Stability against breakup of charges (+3, −2, +2, −2) of masses (5, 5, 3, 1)

Four point charges move in continuous three-dimensional space, with H = Σ pᵢ²/2mᵢ + Σᵢ<ⱼ qᵢqⱼ/rᵢⱼ and ħ = 1. Particles 1 to 4 have charges +3, −2, +2, −2 and masses 5, 5, 3, 1. E is the bottom of the spectrum, at zero total momentum. Labels such as 12 name groups of particles. Is there a bound state, and by how much?

All bounds are rounded outwards (lower ones down, upper ones up). Percentages come from the printed numbers and, except the first trial function's, are rounded down.

By the HVZ theorem the continuum starts at the lowest breakup into two fragments. A trial energy proves binding only against lower bounds on those. A fragment with no attraction counts as 0, and a pair with attraction −g/r and ν = 1/mᵢ + 1/mⱼ has −g²/(2ν). Triples are bounded below by a verified local energy (Barta) or by their pairs. Upper bounds come from Gaussians or from their own breakups. Rounded outwards:
12: g = 6, ν = 0.4, energy −45
14: g = 6, ν = 1.2, energy −15
23: g = 4, ν = 8/15, energy −15
34: g = 4, ν = 4/3, energy −6
123: [−45.05632, −45.00000], not shown to be below its pair 12
124: [−47.09152, −46.97593], at least 4.3% below its pair 12
134: [−15.02016, −15.00000], not shown to be below its pair 14
234: [−15.02416, −15.00000], not shown to be below its pair 23

The breakups are:
fragments | their charges | energy
12 + 34 | +1, 0 | −51
124 + 3 | −1, +2 | [−47.09152, −46.97593]
123 + 4 | +3, −2 | [−45.05632, −45.00000]
14 + 23 | +1, 0 | −30
234 + 1 | −2, +3 | [−15.02416, −15.00000]
134 + 2 | +3, −2 | [−15.02016, −15.00000]
13 + 24 | +5, −4 | 0
The lowest is 12 + 34.

A first trial function is exp(−Σ aᵢⱼrᵢⱼ²), with a₁₂ = 64, a₁₄ = 0.048, a₂₃ = 0.11, a₃₄ = 2.5 and the rest zero. Its kinetic energy is (3/2)Σaν ≈ (3/2)(64 × 0.4 + 0.048 × 1.2 + 0.11 × 8/15 + 2.5 × 4/3) ≈ 43.6. Each ⟨1/r⟩ is √(8/(πΩ)), where Ω is the pair's resistance in a network of conductances aᵢⱼ: Ω₁₂ = 0.01562, Ω₁₃ = 6.373, Ω₁₄ = 6.528, Ω₂₃ = 6.367, Ω₂₄ = 6.522, Ω₃₄ = 0.3947. The potential energy is −6 × 12.77 + 6 × 0.6321 − 6 × 0.6246 − 4 × 0.6324 + 4 × 0.6249 − 4 × 2.540 ≈ −86.8. The total, about −43.2, is 15% short of −51.00000.

Sums of such Gaussians, with every aᵢⱼ locally optimized as a random search adds terms, under a growing cap on their widths, give in ball arithmetic the upper bounds U. Margins are relative, and rounded down.
Gaussians | U | margin below −51.00000 | seconds
1 | −43.276 | −15.2% | 0.06
3 | −49.810 | −2.34% | 0.2
8 | −50.880 | −0.236% | 0.6
20 | −50.99362 | −0.0126% | 1.2
60 | −50.99906 | −0.00185% | 2.6
200 | −50.99965 | −6.87×10⁻⁴% | 10

The best U stays 3.5×10⁻⁴ above the fragments' upper bound, with ⟨r₂₄⟩ = 31 in the last trial state. So no binding is found, though these bounds don't exclude it. A separate splitting of H into triples gives E ≥ −51.87, so the binding energy is at most 0.870.